Slowest relaxation of a stirred mixture of 4 species

N particles react by
A + B ⇌ A + D, k = 2 forward, 2 back
A + B ⇌ 2D, k = 1 forward, 2 back
A + C ⇌ 2B, k = 1 forward, 4 back
A + D ⇌ 2D, k = 2 forward, 4 back
2B ⇌ C + D, k = 2 forward, 1 back
B + C ⇌ B + D, k = 1 forward, 2 back
at rates k·nn′/N, or k·n(n − 1)/N for like reactants. Bound the master equation's least nonzero decay rate Δ, over all compositions, as N → ∞.

All bounds are rounded outwards (lower ones down, upper ones up). The percentage width comes from the printed bounds.

Write dp/dt = −Hp/N. Detailed balance holds at A:B:C:D = 2:1:2:1, so H is similar to a sum of positive terms hᵢⱼ, one for each pair of particles. Two particles: H = [[3,−2,−4], [−2,4,−8], [−1,−2,12]] on AB,AD,DD; H = [[1,−8,0], [−1,12,−1], [0,−4,1]] on AC,BB,CD; H = [[1,−2], [−1,2]] on BC,BD; and H = 0 on any other pair. So a pair term has norm at most 13.773.

Upper bounds. The fractions obey a′ = −ab − ac − 2ad + 4b² + 6d², b′ = −3ab + 2ac + 2ad − 12b² + 2cd + 2d², c′ = −ac + 6b² − bc + 2bd − cd, d′ = 4ab + 2b² + bc − 2bd − cd − 8d². Near an equilibrium, linear observables are eigenfunctions up to an error of order 1/√N, so each nonzero eigenvalue x of the linearized dynamics is at least Δ. Among the species present, its matrix is minus the Jacobian. For absent species it is instead minus the rate matrix of one such particle in that background, which counts as lost when a reaction leaves two of them. For example, by composition A:B:C:D,
1:0:0:0 has [[0,0,0,0], [0,3,0,−2], [0,0,1,0], [0,−2,0,4]], x(x − 1)(x² − 7x + 8) = 0, so Δ ≤ 1.
0:0:1:0 has [[1,0,0,0], [0,1,0,0], [0,0,0,0], [0,0,0,1]], x(x − 1)³ = 0, so Δ ≤ 1.
2:1:2:1 has [[5,−6,2,−8], [−3,30,−6,−12], [2,−12,4,0], [−4,−12,0,20]]/6, x(18x³ − 177x² + 400x − 96) = 0, so Δ ≤ 0.2718.

Lower bounds. H² sums products of pair terms that coincide (≥ 0), share one particle (T) or are disjoint (R ≥ 0). If T + tR ≥ κH for n particles and some fixed t, averaging over the n-subsets of N particles gives T + tR(n − 3)/(N − 3) ≥ κH(N − 2)/(n − 2). For large N the left side is at most H², so Δ ≥ κ/(n − 2).

Lower bounds on Δ as n grows. Knabe's version uses only the n-particle gap ε and the pair term's norm, and the other columns are κ/(n − 2):
n | largest matrix | gap ε of H ≥ | Knabe (ε − 13.773)/(n − 2) | t = 0 | t = 1 | t = 100 | seconds
3 | 18 | 0.2171 | none | fails (≈ −7.2) | fails (≈ −7.2) | fails (≈ −7.2) | 0.02
4 | 33 | 0.4881 | none | fails (≈ −3.9) | fails (≈ −3.7) | fails (≈ −2.9) | 0.02
5 | 54 | 0.782 | none | fails (≈ −2.7) | fails (≈ −2.4) | fails (≈ −0.43) | 0.03
7 | 118 | 1.371 | none | fails (≈ −1.7) | fails (≈ −1.3) | 0.142 | 0.07
10 | 284 | 2.222 | none | fails (≈ −1.1) | fails (≈ −0.58) | 0.246 | 0.3

So 0.246 ≤ Δ ≤ 0.2718, a width of 9.5% of the upper bound. A worst state (uncertified) at n = 10, t = 100 has mean composition 34:15:36:15%, against 33:17:33:17% for the best equilibrium above.